Classical Heisenberg spins on the centred rectangular lattice, with J₁, J₂, J₃, J₄ and J₆

The infinite centred rectangular lattice consists of the integer points (x, y) with x + y even, with metric R² = x² + 2y². Each site has a classical unit vector S in three dimensions, and H = Σ J Sᵢ·Sⱼ, counting each pair once, with couplings labelled by symmetry class.

class | R² | example | pairs per site
1 | 3 | (0,0) to (1,1) | 2
2 | 4 | (0,0) to (2,0) | 1
3 | 8 | (0,0) to (0,2) | 1
4 | 11 | (0,0) to (3,1) | 2
6 | 16 | (0,0) to (4,0) | 1

Bound the ground-state energy per site, E₀, for (J₁, J₂, J₃, J₄, J₆) = (−3, 1, 2, 1, −1), (−6, −4, 4, −4, −5), (4, −3, 1, 1, −1) and (20, 11, 21, 12, 9).

Decimal bounds are rounded outwards (lower ones down, upper ones up). Gaps come from the printed bounds.

The Luttinger–Tisza method relaxes |S| = 1 on every site to ⟨|S|²⟩ = 1 on average. The energy is then a quadratic form in Fourier modes, so E₀ ≥ min λ(k), where λ is Λ = ½ Σ J e^(ik·r), summed over the separations r. Here k·r = ux + vy.
Λ = 2J₁ cos u cos v + J₂ cos 2u + J₃ cos 2v + 2J₄ cos 3u cos v + J₆ cos 4u

Symmetric points of the zone give:
k₁ = (0°, 0°): 2J₁ + J₂ + J₃ + 2J₄ + J₆
k₂ = (90°, 90°): J₆ − J₂ − J₃
k₃ = (0°, 180°): J₂ + J₃ + J₆ − 2J₁ − 2J₄

For (−3, 1, 2, 1, −1), in terms of each class's mean C = ⟨Sᵢ·Sⱼ⟩, the energy per site is E = −6C₁ + C₂ + 2C₃ + 2C₄ − C₆ ≥ −12. A squared sum of the spins a, b, c, … of a cluster is never negative, and averaging it over the cluster's symmetry images constrains these means. Brackets give the classes of its pairs. Elaborate squares can do better than simple ones, but are listed only where they match the best bound from λ.
On the rhombus a (1,−1), b (0,0), c (2,0), d (1,1) [ab, ac, bd, cd in class 1; bc in 2; ad in 3], ⟨|b + c − a − d|²⟩ = 4 − 8C₁ + 2C₂ + 2C₃, so L₁ = 2 − 4C₁ + C₂ + C₃ ≥ 0.
On the 4-site cluster a (1,−1), b (0,0), c (4,0), d (1,1) [ab, bd in 1; ad in 3; ac, cd in 4; bc in 6], ⟨|a − b + c + d|²⟩ = 4 − 4C₁ + 2C₃ + 4C₄ − 2C₆, so L₂ = 2 − 2C₁ + C₃ + 2C₄ − C₆ ≥ 0. So E + 4 = L₁ + L₂ ≥ 0.
In floating point, λ = −2, −4, 6 at the symmetric points. The least found is −4, at k₂.
Collinear spins at azimuth k·r on the site at r, with k = (90°, 90°), all at polar angle 90° (as whenever none is given), have C = (0, −1, −1, 0, 1) and E = −4. So E₀ = −4. Relative to the size of the upper bound, the gaps were 200% (bonds) and 0 (squares). The lower bound used only ⟨|S|²⟩ = 1, so it holds for every mode. The uniform mode has eigenvalue −2, so at magnetization M, E ≥ −4 + 2M², and a field h ≥ 4, which adds −hM, saturates the spins.

For (−6, −4, 4, −4, −5), E = −12C₁ − 4C₂ + 4C₃ − 8C₄ − 5C₆ ≥ −33.
On (0,0), (1,1), (0,2) [ab, bc in 1; ac in 3], ⟨|2b − a − c|²⟩ = 6 − 8C₁ + 2C₃, so L₃ = 3 − 4C₁ + C₃ ≥ 0.
On (−2,0), (0,0), (1,1) [bc in 1; ab in 2; ac in 4], ⟨|b + c − 2a|²⟩ = 6 + 2C₁ − 4C₂ − 4C₄, so L₄ = 3 + C₁ − 2C₂ − 2C₄ ≥ 0.
On (0,0), (4,0), (1,1) [ac in 1; bc in 4; ab in 6], ⟨|a − 2b + c|²⟩ = 6 + 2C₁ − 4C₄ − 4C₆, so L₅ = 3 + C₁ − 2C₄ − 2C₆ ≥ 0. So E + 25 = 4L₃ + 2L₄ + 2L₅ + (1 − C₆) ≥ 0.
Here λ = −25, −5, 15 at the symmetric points. The least found is −25, at k₁.
Collinear spins with k = (0°, 0°) have C = (1, 1, 1, 1, 1) and E = −25. So E₀ = −25. The gaps were 32% (bonds) and 0 (squares).

For (4, −3, 1, 1, −1), E = 8C₁ − 3C₂ + C₃ + 2C₄ − C₆ ≥ −15.
On (0,0), (3,1), (0,2) [ac in 3; ab, bc in 4], ⟨|a + 2b + c|²⟩ = 6 + 2C₃ + 8C₄, so L₆ = 3 + C₃ + 4C₄ ≥ 0.
On (0,0), (2,0), (1,1) [ac, bc in 1; ab in 2], ⟨|a + b + 2c|²⟩ = 6 + 8C₁ + 2C₂, so L₇ = 3 + 4C₁ + C₂ ≥ 0.
On the sites of L₄, ⟨|2b + c − a|²⟩ = 6 + 4C₁ − 4C₂ − 2C₄, so L₈ = 3 + 2C₁ − 2C₂ − C₄ ≥ 0. So E + 13 = L₆ + L₇ + 2L₈ + (1 − C₆) ≥ 0.
Here λ = 7, 1, −13 at the symmetric points. The least found is −13, at k₃.
Collinear spins with k = (0°, 180°) have C = (−1, 1, 1, −1, 1) and E = −13. So E₀ = −13. The gaps were 15% (bonds) and 0 (squares).

For (20, 11, 21, 12, 9), E = 40C₁ + 11C₂ + 21C₃ + 24C₄ + 9C₆ ≥ −105.
On the sites of L₃, L₉ = ⟨|a + b + c|²⟩ = 3 + 4C₁ + 2C₃ ≥ 0.
On a (1,−1), b (−2,0), c (0,0), d (2,0), e (1,1) [ac, ad, ce, de in 1; bc, cd in 2; ae in 3; ab, be in 4; bd in 6], L₁₀ = ⟨|a + b + c + d + e|²⟩ = 5 + 8C₁ + 4C₂ + 2C₃ + 4C₄ + 2C₆ ≥ 0.
On the sites of L₆, L₁₁ = ⟨|a + b + c|²⟩ = 3 + 2C₃ + 4C₄ ≥ 0.
On the sites of L₂, ⟨|a + b + c + d|²⟩ = 4 + 4C₁ + 2C₃ + 4C₄ + 2C₆, so L₁₂ = 2 + 2C₁ + C₃ + 2C₄ + C₆ ≥ 0. So E + 37 = (11/4)L₉ + (11/4)L₁₀ + (3/2)L₁₁ + (7/2)L₁₂ + (7/2)(1 + C₃) ≥ 0.
Here λ = 105, −23, −23 at the symmetric points. The least found is −31.6857, at k = (53.6°, 90.7°). A grid of N steps along each reciprocal period misses at most B(2π/N)²/8, where B sums bounds on Λ's second derivatives in those phases. With B = 296, the grids N = 8, 64, 8192 (refined only where needed, in interval arithmetic) have the least λ = −30, −31.6356, −31.68565, and so prove E₀ ≥ −52.9, −32.00, −31.6857.
Coplanar spins with k = (53.6°, 90.7°) have C = (−0.007250, −0.295708, −0.999701, 0.011537, −0.825113) and E ≤ −31.6856. So −31.6857 ≤ E₀ ≤ −31.6856. The gaps were 231% (bonds), 17% (squares) and 0.00032% (Luttinger–Tisza, all from the grid and rounding).